A quantum dot of 15 unit cubes in three layers

Layer 1:
· · · ·
A B · ·
C D · ·

Layer 2:
E · · ·
F G H I
J K · ·

Layer 3:
· · · ·
L M N ·
O · · ·

Layers are stacked along z, with x to the right and y up the page. Bound the lowest eigenvalue λ of the continuum −∇² in the union of A to O, with ψ = 0 on its surface. Where is the coarse lower bound's slack?

Bounds are rounded outwards (lower ones down, upper ones up). Gaps come from the printed bounds.

Enlarging the dot lowers λ, so the enclosing 4×3×3 box gives λ ≥ π²(1/16 + 1/9 + 1/9) ≥ 2.810. The ball of the same volume 15, with a radius just under 1.5300, lies lower too (Faber–Krahn), so λ ≥ π²/1.5300² ≥ 4.216. Along a wall-to-wall chord of length ℓ, the kinetic energy is at least π²/ℓ² per unit probability. Summed over the axis-parallel chords through a point, 1/ℓ² is 1/16 + 1/9 + 1/9 = 41/144 in F; 1/16 + 1/9 + 1/4 = 61/144 in G; 1/9 + 1/9 + 1/4 = 17/36 in J and L; 1/9 + 1/4 + 1/4 = 11/18 in A, B and C; 1/4 + 1/4 + 1/4 = 3/4 in D and K; 1/9 + 1/9 + 1 = 11/9 in M; and no less in E, H, I, N and O. So λ ≥ 41π²/144 ≥ 2.810.

A plane section, which costs at least its own lowest level (certified separately), can replace two of the chords. Each cube then pays for its section and for the chord normal to it.

normal | sections and their lower bounds | a cheapest cube | λ ≥
x | ACEFJLO 3.26; BDGKM 4.69; HN 12.33; I 19.73 | F: 3.26 + π²/16 | 3.87
y | ABFGHILMN 2.69; CDJKO 4.69; E 19.73 | F: 2.69 + π²/9 | 3.78
z | EFGHIJK 4.47; ABCD 4.93; LMNO 9.35 | F: 4.47 + π²/9 | 5.56

The inscribed 2×2×2 box ABCDFGJK gives λ ≤ 3π²/4 ≤ 7.403. A better trial state mixes the normalized ground states of three boxes, each extended by zero: u₁ on ABCDFGJK (2×2×2, level 7.403), u₂ on ACFJLO (1×2×3, level 13.44) and u₃ on FGHLMN (3×1×2, level 13.44). Where they overlap, (∫uᵢuⱼ, ∫∇uᵢ·∇uⱼ) is (0.486, 2.94) for u₁u₂; (0.154, 0.170) for u₁u₃; (0.174, 0.812) for u₂u₃. These are rounded to the safe side, and ψ = 20u₁ + 2u₂ + 3u₃ has ∫ψ² ≥ 472.448 and ∫|∇ψ|² ≤ 3401.264, so λ ≤ 7.200.

Hersch's method gives each shared face its own number p, and adds p∫ψ² over that face to the energy on one side and −p∫ψ² on the other, which changes nothing in total. Each cube then separates into intervals with these Robin coefficients at their ends (∞ at walls), and λ is at least the lowest cube's level. The table gives each interval's two coefficients and its ground state, with rounded constants and coordinates measured within the cube, and adds up the exact levels, each rounded down.

cube | x ends: ground state | y | z | level ≥
A | (∞, 0): sin(πx/2) | (0.2, ∞): sin(1.69(1−y)) | (∞, −0.6): sin(1.05z) | 2.46 + 2.85 + 1.10 = 6.41
B | (0, ∞): cos(πx/2) | (0.1, ∞): sin(1.63(1−y)) | (∞, −0.5): sin(1.17z) | 2.46 + 2.66 + 1.35 = 6.47
C | (∞, 0): sin(πx/2) | (∞, −0.2): sin(1.43y) | (∞, −0.3): sin(1.35z) | 2.46 + 2.05 + 1.82 = 6.33
D | (0, ∞): cos(πx/2) | (∞, −0.1): sin(1.50y) | (∞, −0.4): sin(1.26z) | 2.46 + 2.26 + 1.59 = 6.31
E | (∞, ∞): sin(πx) | (−3.6, ∞): sinh(3.59(1−y)) | (∞, ∞): sin(πz) | 9.86 − 12.93 + 9.86 = 6.79
F | (∞, 0.2): sin(1.69x) | (0.2, 3.6): sin(1.36(1−y) + 0.36) | (0.6, 1.5): cos(1.29z − 0.43) | 2.85 + 1.84 + 1.67 = 6.36
G | (−0.2, 2.9): sin(1.04(1−x) + 0.34) | (0.6, ∞): sin(1.88(1−y)) | (0.5, 1.8): cos(1.31z − 0.37) | 1.07 + 3.53 + 1.71 = 6.31
H | (−2.9, 3.6): sinh(2.90(1−x) + 1.1) | (∞, ∞): sin(πy) | (∞, 1.7): sin(2.22z) | −8.40 + 9.86 + 4.94 = 6.40
I | (−3.6, ∞): sinh(3.59(1−x)) | (∞, ∞): sin(πy) | (∞, ∞): sin(πz) | −12.93 + 9.86 + 9.86 = 6.79
J | (∞, 0.2): sin(1.69x) | (∞, −0.2): sin(1.43y) | (0.3, 1.9): sin(1.23(1−z) + 0.58) | 2.85 + 2.05 + 1.52 = 6.42
K | (−0.2, ∞): sin(1.43(1−x)) | (∞, −0.6): sin(1.05y) | (0.4, ∞): sin(1.79(1−z)) | 2.05 + 1.10 + 3.20 = 6.35
L | (∞, 0.8): sin(1.96x) | (1.1, ∞): sin(2.06(1−y)) | (−1.5, ∞): sinh(1.29(1−z)) | 3.83 + 4.24 − 1.66 = 6.41
M | (−0.8, 1.3): sinh(0.682(1−x) + 0.58) | (∞, ∞): sin(πy) | (−1.8, ∞): sinh(1.68(1−z)) | −0.47 + 9.86 − 2.82 = 6.57
N | (−1.3, ∞): sinh(0.978(1−x)) | (∞, ∞): sin(πy) | (−1.7, ∞): sinh(1.55(1−z)) | −0.96 + 9.86 − 2.42 = 6.48
O | (∞, ∞): sin(πx) | (∞, −1.1): sinh(0.553y) | (−1.9, ∞): sinh(1.80(1−z)) | 9.86 − 0.31 − 3.24 = 6.31

Hence λ ≥ 6.31, set by D, G and O, which beats the planes' 5.56. Subdividing tightens this. Each row below uses the optimal p on its grid for the lower bound, and Rayleigh–Ritz with piecewise triquadratic functions for the upper one. Graded parts grow as 1:3:5 from both ends.

parts per side | numbers p | functions | lower | upper | gap/upper | time
1 | 22 | 47 | 6.38 | 6.89 | 7.4% | 10 ms
2 equal | 268 | 631 | 6.50 | 6.78 | 4.1% | 60 ms
4 equal | 2512 | 6287 | 6.61 | 6.75 | 2.1% | 0.7 s
4 graded | 2512 | 6287 | 6.652 | 6.740 | 1.3% | 0.7 s
6 graded | 8892 | 22727 | 6.689 | 6.734 | 0.67% | 6.7 s

With undivided cubes, the best p makes all 15 levels equal, and their Lagrange multipliers act as probabilities. On the best trial state the 15 inequalities have a total slack of 6.734 − 6.38 ≈ 0.35. The shares, uncertified, are:

cube | multiplier | trial probability | slack
F | 19.0% | 18.5% | 24.1%
G | 19.2% | 17.0% | 34.6%
J | 12.9% | 13.4% | 14.8%
K | 11.2% | 11.3% | 7.1%
A | 7.8% | 9.4% | 1.0%
B | 8.1% | 9.4% | 1.1%
C | 7.1% | 8.6% | 0.2%
D | 7.7% | 8.5% | 0.8%
L | 2.7% | 1.7% | 5.4%
M | 1.9% | 1.0% | 3.3%
O | 1.1% | 0.7% | 3.1%
H | 0.6% | 0.3% | 2.2%
E | 0.5% | 0.2% | 2.2%
the other two together | 0.2% | <0.1% | 0.1%